Squares of differential operators for a quartic dispersion

(a) On the line, with p = −i d/dx, let H = p⁴ + 6px²p − p² + 4x⁴ + 3x². Enclose E₀, the infimum of ⟨H⟩.
(b) As in (a), with H = p⁴ + 6px²p − 3p² + 4x⁴ + 3x².
(c) As in (a), with H = p⁴ + 6px²p − 6p² + 4x⁴ + 3x².

Bounds are rounded outwards (lower ones down, upper ones up). Gaps and percentages come from the rounded numbers as printed.

(a) H is real, so take ψ real. Products are reduced by parts: ∫fψψ′ = −½∫f′ψ², ∫fψ′ψ″ = −½∫f′ψ′² and ∫fψψ″ = ∫(½f″ψ² − fψ′²).

The squares
  ‖ψ″ − 2x²ψ + (3/2)ψ‖² = ⟨p⁴ + 4px²p − 3p² + 4x⁴ − 6x² − 7/4⟩
  2‖xψ′‖² = ⟨2px²p⟩
  2‖ψ′ + (25/12)xψ‖² = ⟨2p² + (625/72)x² − 25/6⟩
  (23/72)‖xψ‖² = ⟨(23/72)x²⟩
add up to ⟨H − 71/12⟩, so E₀ ≥ 71/12 > 5.916.

Mixing xψ′ into the squares does better:
  ‖ψ″ + 2x²ψ + (79/25)xψ′ + (44/25)ψ‖² = ⟨p⁴ + (3741/625)px²p − (167/25)p² + 4x⁴ − (298/25)x² + 192/125⟩
  (9/625)‖xψ′ + (8/3)ψ‖² = ⟨(9/625)px²p + 8/125⟩
  (142/25)‖ψ′ + (115/71)xψ‖² = ⟨(142/25)p² + (1058/71)x² − 46/5⟩
  (33/1775)‖xψ‖² = ⟨(33/1775)x²⟩
These add up to ⟨H − 38/5⟩, so E₀ ≥ 38/5 = 7.6.

The state e^(−3x²/4) has ⟨p⁴⟩ = 27/16, ⟨px²p⟩ = 3/4, ⟨p²⟩ = 3/4, ⟨x⁴⟩ = 1/3 and ⟨x²⟩ = 1/3, so E₀ ≤ 27/16 + 9/2 − 3/4 + 4/3 + 1 = 373/48 < 7.771.

So 7.600 ≤ E₀ ≤ 7.771, a gap of 3.5% of the height above the least value of H's Weyl symbol (4.95). Numerically (uncertified) E₀ ≈ 7.6993. On the same scale the lower bounds 5.916 and 7.600 miss it by 36% and 2.0%, and the upper by 1.4%.

(b) The squares
  ‖ψ″ − 2x²ψ + 2ψ‖² = ⟨p⁴ + 4px²p − 4p² + 4x⁴ − 8x²⟩
  2‖xψ′‖² = ⟨2px²p⟩
  ‖ψ′ + (13/4)xψ‖² = ⟨p² + (169/16)x² − 13/4⟩
  (7/16)‖xψ‖² = ⟨(7/16)x²⟩
add up to ⟨H − 13/4⟩, so E₀ ≥ 13/4 = 3.25.

Mixing xψ′ into the squares does better:
  ‖ψ″ + 2x²ψ + (25/8)xψ′ + 2ψ‖² = ⟨p⁴ + (369/64)px²p − (57/8)p² + 4x⁴ − (43/4)x² + 7/4⟩
  (15/64)‖xψ′‖² = ⟨(15/64)px²p⟩
  (33/8)‖ψ′ + (20/11)xψ‖² = ⟨(33/8)p² + (150/11)x² − 15/2⟩
  (5/44)‖xψ‖² = ⟨(5/44)x²⟩
These add up to ⟨H − 23/4⟩, so E₀ ≥ 23/4 = 5.75.

The state e^(−x²) has ⟨p⁴⟩ = 3, ⟨px²p⟩ = 3/4, ⟨p²⟩ = 1, ⟨x⁴⟩ = 3/16 and ⟨x²⟩ = 1/4, so E₀ ≤ 3 + 9/2 − 3 + 3/4 + 3/4 = 6.

So 5.750 ≤ E₀ ≤ 6.000, a gap of 4.8% of the height above the least value of H's Weyl symbol (5.21). Numerically (uncertified) E₀ ≈ 5.9619. On the same scale the lower bounds 3.250 and 5.750 miss it by 52% and 4.1%, and the upper by 0.73%.

(c) The squares
  ‖ψ″ − 2x²ψ + (13/4)ψ‖² = ⟨p⁴ + 4px²p − (13/2)p² + 4x⁴ − 13x² + 105/16⟩
  2‖xψ′‖² = ⟨2px²p⟩
  (1/2)‖ψ′ + (11/2)xψ‖² = ⟨(1/2)p² + (121/8)x² − 11/4⟩
  (7/8)‖xψ‖² = ⟨(7/8)x²⟩
add up to ⟨H + 61/16⟩, so E₀ ≥ −61/16 > −3.813.

Mixing xψ′ into the squares does better:
  ‖ψ″ + 2x²ψ + (79/25)xψ′ + (12/5)ψ‖² = ⟨p⁴ + (3741/625)px²p − (199/25)p² + 4x⁴ − (234/25)x² + 272/125⟩
  (9/625)‖xψ′ + (35/9)ψ‖² = ⟨(9/625)px²p + 182/1125⟩
  (49/25)‖ψ′ + (123/49)xψ‖² = ⟨(49/25)p² + (15129/1225)x² − 123/25⟩
  (12/1225)‖xψ‖² = ⟨(12/1225)x²⟩
These add up to ⟨H − 581/225⟩, so E₀ ≥ 581/225 > 2.582.

The state e^(−5x²/4) has ⟨p⁴⟩ = 75/16, ⟨px²p⟩ = 3/4, ⟨p²⟩ = 5/4, ⟨x⁴⟩ = 3/25 and ⟨x²⟩ = 1/5, so E₀ ≤ 75/16 + 9/2 − 15/2 + 12/25 + 3/5 = 1107/400 < 2.768.

So 2.582 ≤ E₀ ≤ 2.768, a gap of 2.1% of the height above the least value of H's Weyl symbol (8.76). Numerically (uncertified) E₀ ≈ 2.7597. On the same scale the lower bounds −3.813 and 2.582 miss it by 75% and 2.0%, and the upper by 0.095%.